Two strictly correlated electrons in a dome-shaped dot with a dome-shaped core

In the continuous plane, two electrons have a density ρ that is the sum of a part ∝ (1 − r²/4)³ for r < 2, holding 1, and a part ∝ (1 − r²/16)^(3/2) for r < 4, holding 1. Pairs at distance d repel with w = 1/d − 1/√(d² + 4). V is the least mean repulsion of any plan, a joint distribution of the two positions with density ρ.

Bounds on the repulsion are rounded outwards (lower ones down, upper ones up). Gaps come from the printed numbers.

The distance is at most r₁ + r₂, with equality on opposite sides of the centre. Its mean is therefore at most ∫rρ ≈ 1·0.8127 + 1·1.963 ≈ 2.776, and as w is falling and convex, V ≥ w(∫rρ) ≥ 0.0679. Convexity also makes it best to match small radii with large ones, since swapping partners brings two distances closer together whenever one pair has both larger radii. With N(r) the mean number within r, the optimal plan has N(r₁) = t and N(r₂) = 2 − t, for t uniform in (0, 1). The two radii meet at r = 1.16.

To bound its energy, cut t into K equal slices. Since w is convex, a pair's mean repulsion in a slice is at least w at its mean distance (Jensen), and at most the chord of w there, drawn across all distances that the positions' ranges allow (w at the least, if they are unbounded). For K = 5, with the chords from unrounded radii:
t | inner radius | outer radius | mean distance | repulsion ≥ | ≤
0 to 0.2 | 0 to 0.429 | 2.76 to 4.00 | 0.282 + 3.15 | 0.0396 | 0.0494
0.2 to 0.4 | 0.429 to 0.628 | 2.22 to 2.76 | 0.5321 + 2.477 | 0.0555 | 0.0591
0.4 to 0.6 | 0.628 to 0.801 | 1.73 to 2.22 | 0.715 + 1.97 | 0.0737 | 0.0782
0.6 to 0.8 | 0.801 to 0.971 | 1.39 to 1.73 | 0.8855 + 1.543 | 0.0939 | 0.0978
0.8 to 1 | 0.971 to 1.16 | 1.16 to 1.39 | 1.06193 + 1.26540 | 0.1037 | 0.1067

Averaging over the slices, with the last upper bound standing for V in gap/V:
K | V ≥ | V ≤ | gap/V | time
1 | 0.0679 | 0.2623 | 264% | <0.01 s
2 | 0.0723 | 0.1059 | 46% | <0.01 s
5 | 0.07328 | 0.07824 | 6.7% | 0.01 s
20 | 0.07356 | 0.07389 | 0.45% | 0.04 s
100 | 0.0735777 | 0.0735920 | 0.019% | 0.2 s
500 | 0.07357847 | 0.07357919 | 0.00098% | 0.7 s

The dual certificate is the Kantorovich potential u, with u′(r) = w′(r + f), where f is the partner's radius, and u(∞) = 0. Then u(r₁) + u(r₂) − w(d) is greatest on the plan, where it equals 0.2408, so V = ∫ρu − 0.2408. Uncertified values:
r | N(r) | f | w(r + f) | u(r) | u(f)
0.093 | 0.010 | 3.67 | 0.0311 | 0.2389 | 0.0330
0.21 | 0.050 | 3.341 | 0.0362 | 0.2360 | 0.0410
0.37 | 0.151 | 2.913 | 0.0445 | 0.2311 | 0.0541
0.53 | 0.296 | 2.484 | 0.0553 | 0.2247 | 0.0714
0.67 | 0.447 | 2.0978 | 0.0685 | 0.2172 | 0.0920
0.8 | 0.599 | 1.7316 | 0.0851 | 0.2080 | 0.1178
0.93 | 0.752 | 1.452 | 0.0983 | 0.1964 | 0.1426
1.1 | 0.942 | 1.217 | 0.1049 | 0.1790 | 0.1666
1.2 | 1.042 | 1.115 | 0.1051 | 0.1684 | 0.1774
1.5 | 1.279 | 0.903 | 0.0963 | 0.1381 | 0.1989
2.2 | 1.594 | 0.633 | 0.0646 | 0.0860 | 0.2194
2.9 | 1.845 | 0.375 | 0.0448 | 0.0546 | 0.2310